How a Zeeman field on H polarizes the rest of HSiF

HSiF lies in the yz plane, with z pointing from Si to F and H on the +y side. It has Si–H = 1.55 Å, Si–F = 1.64 Å and ∠HSiF = 97°. Ĥ is the Coulomb Hamiltonian of 12 electrons (12 more are frozen) in 9 orbitals: 6a′² 7a′² 8a′² 2a″² 9a′² 10a′² of Hartree–Fock (RHF) in cc-pVDZ, and the 3 virtual combinations closest to the STO-3G space. Its rounded integrals define a finite-basis problem, not the continuum one. Energies are in Eh, with totals counted from E(RHF) = −388.948 Eh. The Fock levels are 6a′ −1.576 (91% on F), 7a′ −0.745 (66% on F), 8a′ −0.658 (90% on F), 2a″ −0.641 (95% on F), 9a′ −0.561 (40% on Si), 10a′ −0.352 (73% on Si), 3a″ 0.128 (95% on Si), 11a′ 0.366 (80% on Si) and 12a′ 0.451 (62% on Si). Percentages are uncertified weights of orbitals on atoms and, below, of vectors in excitations i → a of the RHF determinant (only the largest are listed).

ψ is the lowest of 1316 ¹A′ states (in Cs), with energy E₀. Let O_b be the valence spin S_z on atom b, in Löwdin-orthogonalized projections of the valence STO-3G functions. Adding −εO_a to Ĥ, where a is H, changes ⟨O_b⟩ by εR_b to first order. Bound R_b, first when b is F. Bounds are rounded outwards. Widths are taken from the printed bounds; other table entries, intermediate steps and diagnostics use unrounded values.

As an exception, the self-response's ratio to the uncoupled one comes from the printed numbers. Its range is rounded outwards.

R_b = 2⟨f|K⁻¹|g⟩, where K = Ĥ − E₀, and f and g are O_aψ and O_bψ, both triplets. An untimed diagonalization, then verified, supplies ψ and the gap in K ⪰ Δ for each symmetry in which f has a part:
symmetry | states | lowest state | Δ | f consists of | ‖f‖ | ‖g‖ | ⟨f, g⟩
³A′ | 1680 | 92% 10a′ → 11a′ | 0.352 | 42% 9a′ → 12a′ and 28% 10a′ → 12a′ | 0.3742 | 0.3601 | −0.0036

For any x and y, with residuals r = f − Kx and s = g − Ky, J = ⟨f, y⟩ + ⟨x, s⟩ is off by ⟨r|K⁻¹|s⟩. As ‖2K⁻¹ − 1/Δ‖ ≤ 1/Δ, R_b lies in 2J + (⟨r, s⟩ ± ‖r‖‖s‖)/Δ (Barnsley–Robinson). With x = y = 0 this is (−0.003630 ± 0.3742×0.3601)/0.352 ≈ [−0.40, 0.38]. Taking x = f/ω, with f's mean excitation energy ω = 0.464, and y likewise, gives −0.0202 + (0.0007146 ± 0.08453×0.2046)/0.352 ≈ [−0.068, 0.031]. Later rows make J stationary in larger spaces: the span of O_cψ over all atoms c, or excitations of the determinant. Widths are relative to the uncertified R_b = −0.0206.
x and y | dimension | ms | 2J | centre shift | ± | R_b | relative width | R_a
x = y = 0 | 0 | 7 | 0 | −0.01 | 0.383 | [−0.40, 0.38] | 3790% | [0.00, 0.80]
x ∝ f, y ∝ g | 1 | 13 | −0.0202 | 0.002 | 0.0491 | [−0.068, 0.031] | 481% | [0.603, 0.645]
span of all O_cψ | 2 | 11 | −0.0202 | 0.0002 | 0.049 | [−0.070, 0.029] | 481% | [0.603, 0.644]
singles | 11 | 48 | −0.018 | −0.007 | 0.141 | [−0.17, 0.12] | 1410% | [0.56, 0.85]
up to doubles | 107 | 54 | −0.02 | −0.001 | 0.093 | [−0.12, 0.08] | 971% | [0.57, 0.85]
up to triples | 502 | 31 | −0.0206 | −0.0002 | 0.0066 | [−0.028, −0.014] | 68% | [0.626, 0.646]
up to quadruples | 1147 | 70 | −0.02065 | 0.00004 | 0.00124 | [−0.0219, −0.0193] | 13% | [0.6281, 0.6317]
up to quintuples | 1590 | 130 | −0.0206356 | 0 | 0.000004 | [−0.020640, −0.020631] | 0.044% | [0.628533, 0.628565]

The 2 vectors made from the correlated ψ give an interval 2.0 times narrower than the 107 excitations of the determinant.

For all atoms, beside the uncertified sum over uncoupled RHF orbitals:
b | bonds from H | ⟨f, g⟩ | uncoupled | x ∝ f, y ∝ g | span of all O_cψ | up to quintuples | first of all the trial spaces to fix the sign
H | 0 | 0.1400 | 0.252 | [0.603, 0.645] | [0.603, 0.644] | [0.628533, 0.628565] | x ∝ f, y ∝ g
Si | 1 | −0.1364 | −0.242 | [−0.67, −0.53] | [−0.66, −0.55] | [−0.607930, −0.607897] | x ∝ f, y ∝ g
F | 2 | −0.0036 | −0.010 | [−0.068, 0.031] | [−0.070, 0.029] | [−0.020640, −0.020631] | up to triples

Alternation of the sign with the number of bonds provably fails at F. By the best bounds on R_a, the self-response is 2.49 to 2.50 times the uncoupled one.